Freezing one spin at a time: a lower bound for a C₁₄H₁₂ dianion with two hexagons in the Hubbard model

The neutral parent is C₁₄H₁₂, with the SMILES C=C1C=CC(=C2C=CC=CC2=C)C=C1. Its 14 carbons, numbered in that order, have one π orbital each, and the 15 bonds are 1–2–…–12, 13–14, 2–14, 5–13 and 6–11. The Hamiltonian is H = −t Σ hᵢⱼ + U Σ nᵢ↑nᵢ↓, where hᵢⱼ = Σσ (c†ᵢσ cⱼσ + h.c.) hops along a bond. Here t = 1 and U = 6, so energies are in units of t.

We bound E₀, the lowest energy of this finite lattice model with 16 π electrons, from below using only 14×14 matrices.

Bounds are rounded outwards (lower ones down, upper ones up), unless marked “about”. Gaps and percentages come from the printed numbers.

The Hückel levels are ±2.340, ±2.014, ±1.459, ±1.247, ±1, ±0.873 and ±0.133, so 16 free electrons close a shell below a gap of 0.740. Minimizing the one-body part and the interaction separately gives about −5.87. From above, the best determinant found, which breaks spin symmetry with |n↑ − n↓| up to 0.93, gives 5.272 and a matrix-product state of bond dimension 200 gives E₀ ≤ 2.956, a correlation energy of 2.316.

Every multiplet has a state with eight electrons of each spin. Write H = H↑ + H↓, where H↑ has the up spins' one-body terms and half of the interaction. The down electrons don't move in H↑ (a Falicov–Kimball model), so its minimum is found by freezing them on eight atoms, raising those by 3, and filling the lowest eight levels. H↓ has the same minimum. There are 3,003 patterns, in 1,839 symmetry classes, and all were bounded in interval arithmetic in 0.2 s. These are the lowest eight and the highest two. A bond is cut if just one of its ends holds a frozen electron.

frozen on | equivalent patterns | bonds cut | moving electrons there | energy ≥
{2, 4, 5, 6, 7, 9, 11, 13} | 1 | 10 | 2.56 | 0.6002
{2, 4, 5, 6, 8, 10, 11, 13} | 1 | 10 | 2.54 | 0.6298
{2, 4, 5, 7, 8, 9, 11, 13} | 1 | 11 | 2.57 | 0.6324
{2, 3, 5, 6, 7, 9, 11, 14} | 1 | 10 | 2.53 | 0.6406
{2, 4, 5, 7, 9, 10, 11, 13} | 1 | 11 | 2.58 | 0.6658
{2, 4, 6, 7, 8, 9, 11, 13} | 1 | 11 | 2.59 | 0.6677
{2, 3, 4, 5, 7, 9, 11, 13} | 2 | 11 | 2.58 | 0.6693
{2, 3, 5, 7, 8, 9, 11, 14} | 1 | 11 | 2.56 | 0.6752
{1, 3, 4, 9, 10, 12, 13, 14} | 1 | 8 | 2.58 | 1.9115
{1, 2, 3, 4, 5, 12, 13, 14} | 1 | 2 | 2.64 | 2.0440

With {2, 4, 5, 6, 7, 9, 11, 13} frozen, the filled levels are −0.973, −0.892, −0.451, −0.303, −0.106, −0.074, 1.187 and 2.212, and the next is 3.303. Before rounding, the filled levels add up to the table's first energy, so E₀ ≥ 2×0.6002 = 1.2004. That closes 80% of the distance from −5.87 to the upper bound and leaves 76% of the correlation energy.

Nothing yet makes the frozen and the moving electrons share one density, as the two spins do at Sᶻ = 0 in any multiplet. Adding Σ wᵢ(nᵢ↑ − nᵢ↓) to H↑ and subtracting it from H↓ leaves H unchanged, and keeps the halves mirror images. A moving electron now pays wᵢ and a frozen one −wᵢ. The table gives mean densities per spin and atom for the pattern above, each rounded on its own, and tuned values of w, with w₁ = 0.

equivalent atoms | frozen | moving | trial state | w
1 | 0 | 0.94 | 0.56 | 0
2 | 1 | 0.19 | 0.58 | −0.22
3, 14 | 0 | 0.89 | 0.56 | −0.14
4, 13 | 1 | 0.29 | 0.56 | −0.15
5 | 1 | 0.52 | 0.60 | −0.2
6 | 1 | 0.53 | 0.59 | −0.19
7 | 1 | 0.32 | 0.57 | −0.12
8 | 0 | 0.88 | 0.58 | −0.15
9 | 1 | 0.16 | 0.56 | −0.14
10 | 0 | 0.88 | 0.57 | −0.13
11 | 1 | 0.27 | 0.59 | −0.21
12 | 0 | 0.95 | 0.57 | 0.01

lowest patterns now | bonds cut | filled levels' sum ≥ | Σw over the pattern | energy ≥
{1, 3, 5, 6, 7, 9, 10, 11} | 8 | −0.1442 | −1.13 | 0.9858
{1, 2, 3, 5, 7, 10, 11, 12} | 9 | −0.0232 | −1.01 | 0.9868
{3, 4, 5, 7, 10, 12, 13, 14} | 8 | −0.0317 | −1.02 | 0.9883
{2, 4, 6, 7, 8, 9, 10, 12} | 9 | −0.1015 | −1.09 | 0.9885
{2, 3, 4, 5, 7, 10, 12, 14} | 9 | −0.0988 | −1.09 | 0.9912
{1, 3, 5, 7, 8, 9, 10, 11} | 9 | −0.0976 | −1.09 | 0.9924

So E₀ ≥ 2×0.9858 = 1.9716, and the gap shrinks by 44%, to 43% of the correlation energy. For other U and electron numbers N the same steps give:

U | N | a lowest pattern at w = 0 | bonds cut | E₀ ≥ | with tuned w | E₀ ≤ (determinant)
−4 | 16 | {1, 3, 5, 6, 8, 10, 12, 14} | 14 | −41.573 | −41.224 | −38.651
0.5 | 16 | {2, 4, 5, 6, 7, 9, 11, 13} | 10 | −15.840 | −15.624 | −15.537
2 | 16 | {2, 4, 5, 6, 7, 9, 11, 13} | 10 | −10.379 | −9.690 | −8.593
4 | 16 | {2, 4, 5, 6, 7, 9, 11, 13} | 10 | −4.194 | −3.344 | −0.542
8 | 16 | {2, 4, 5, 6, 7, 9, 11, 13} | 10 | 6.129 | 6.804 | 10.239
16 | 16 | {2, 3, 4, 5, 6, 7, 9, 11} | 8 | 23.648 | 24.099 | 27.386
6 | 14 | {2, 4, 6, 8, 10, 12, 13} | 15 | −7.759 | −7.759 | −4.823
6 | 18 | {2, 4, 5, 6, 7, 8, 9, 10, 11} | 6 | 11.258 | 12.175 | 15.762